Lowest level of a quantum-well structure with 250 meV barriers

In this cross-section the outer rectangles reach to infinity. The inner columns are 3 and 6 nm wide, and the inner rows, from the top, 5 and 5 nm high.

  1    2    3    4
  5   [6]  [7]   8
 [9] [10] [11] [12]
 13  [14]  15   16

Brackets mark the well material, with V = 0 and effective mass m = 0.045. Elsewhere V = 250 meV and m = 0.08. Bound the lowest level E of −∇·c∇ + V in the plane, where c = (38.1/m) meV·nm², and its binding energy below the continuum of the quantum wells. Where is the coarse lower bound's slack?

Bounds, including those on the binding energy, are rounded outwards (lower ones down, upper ones up). Gaps and binding energies come from the printed bounds.

In meV and nm, c = 846.7 in the well and 476.3 outside. Motion along any one column or row costs at least that line's one-dimensional lowest level ε.

line | well widths | ε ≥
column 1, 5, 9, 13 | 5 nm | 86.6
column 2, 6, 10, 14 | unbounded | 0
column 3, 7, 11, 15 | 10 nm | 37.8
column 4, 8, 12, 16 | 5 nm | 86.6
row 1, 2, 3, 4 | no well | 250
row 5, 6, 7, 8 | 9 nm | 43.5
row 9, 10, 11, 12 | unbounded | 0
row 13, 14, 15, 16 | 3 nm | 136

The outermost lines put the continuum's edge between 86.681 and 86.682. With ε as the potential along the other axis, and the smaller c throughout, the adiabatic bound is E ≥ 45.5 by columns and 41.8 by rows. Hard walls around a 9×10 nm rectangle give E ≤ 846.7×181π²/8100 ≤ 186.8, too high to show binding.

Hersch's method gives each shared border its own number p, and adds p∫ψ² over that border to the energy on one side and −p∫ψ² on the other, which changes nothing in total. Each rectangle then separates into intervals with these Robin coefficients at their ends (c∂ψ/∂n + pψ = 0), and E is at least the lowest rectangle's level. The table gives each interval's two coefficients and its ground state, with rounded constants and coordinates measured within the rectangle, and adds up the exact levels, each rounded down.

rectangle | x ends: ground state | y ends: ground state | level ≥
1 | (open, −260): exp(0.546x) | (−150, open): exp(−0.315y) | 250 − 142.0 − 47.3 = 60.7
2 | (260, −35): sin(0.280x + 0.47) | (−325, open): exp(−0.682y) | 250 + 37.3 − 221.8 = 65.5
3 | (35, 250): sin(0.240(6−x) + 0.43) | (−320, open): exp(−0.672y) | 250 + 27.4 − 215.1 = 62.3
4 | (−250, open): exp(−0.525x) | (−165, open): exp(−0.346y) | 250 − 131.3 − 57.2 = 61.5
5 | (open, −205): exp(0.430x) | (−215, 150): cosh(0.453(5−y) + 0.86) | 250 − 88.3 − 97.9 = 63.8
6 | (205, −45): cos(0.205x − 0.87) | (−40, 325): sin(0.176(5−y) + 0.43) | 35.5 + 26.1 = 61.6
7 | (45, 220): cos(0.197x − 0.26) | (−35, 320): sin(0.180(5−y) + 0.44) | 32.9 + 27.4 = 60.3
8 | (−220, open): exp(−0.462x) | (−200, 165): cosh(0.421(5−y) + 1.2) | 250 − 101.7 − 84.5 = 63.8
9 | (open, −110): exp(0.130x) | (250, 215): cos(0.298y − 0.78) | −14.3 + 74.9 = 60.6
10 | (110, −15): cos(0.177x − 0.63) | (165, 40): cos(0.201y − 0.77) | 26.6 + 34.0 = 60.6
11 | (15, 120): cos(0.147x − 0.12) | (260, 35): cos(0.224y − 0.94) | 18.4 + 42.6 = 61.0
12 | (−120, open): exp(−0.142x) | (295, 200): cos(0.303y − 0.85) | −17.1 + 77.8 = 60.7
13 | (open, −165): exp(0.346x) | (open, −250): exp(0.525y) | 250 − 57.2 − 131.3 = 61.5
14 | (165, 140): cos(0.331x − 0.53) | (open, −165): exp(0.195y) | 93.0 − 32.2 = 60.8
15 | (−140, 25): cosh(0.305(6−x) + 0.17) | (open, −260): exp(0.546y) | 250 − 44.3 − 142.0 = 63.7
16 | (−25, open): exp(−0.0525x) | (open, −295): exp(0.619y) | 250 − 1.4 − 182.8 = 65.8

Hence E ≥ 60.3, set by rectangle 7. Subdividing tightens this. Each row below uses the optimal p on its grid for the lower bound, and Rayleigh–Ritz with piecewise biquadratic functions for the upper one. Those end in exponential tails.

parts per inner side | per open side | numbers p | lower | upper | gap/binding | time
1 | 1 | 24 | 61.10 | 69.44 | 36% | 6 ms
2 | 2 | 112 | 63.02 | 64.02 | 4.3% | 20 ms
4 | 4 | 480 | 63.38 | 63.59 | 0.91% | 0.1 s
8 | 8 | 1984 | 63.510 | 63.561 | 0.22% | 0.2 s
16 | 17 | 8580 | 63.545 | 63.558 | 0.056% | 0.8 s

It binds by 23.123 to 23.137 meV (the table divides by the first), where the adiabatic bound allows 41.2 and the certificate 26.4.

With undivided rectangles, the best p makes all 16 levels equal, and their Lagrange multipliers act as probabilities. On the best trial state the 16 inequalities have a total slack of 63.558 − 61.10 ≈ 2.5. The shares, uncertified, are:

rectangle | multiplier | trial probability | slack
11 | 25.2% | 26.9% | 3.0%
7 | 19.4% | 19.8% | 2.5%
10 | 12.6% | 13.5% | 2.9%
9 | 12.6% | 10.8% | 8.0%
6 | 8.4% | 8.4% | 3.3%
12 | 8.9% | 8.1% | 5.5%
14 | 3.9% | 2.8% | 7.8%
15 | 2.0% | 2.3% | 13.8%
5 | 1.9% | 2.1% | 22.0%
8 | 1.6% | 1.8% | 18.9%
13 | 1.5% | 1.4% | 9.5%
3 | 0.9% | 0.9% | 0.3%
16 | 0.7% | 0.7% | 1.0%
1 | <0.1% | 0.1% | 0.7%
the other two together | 0.4% | 0.4% | 0.8%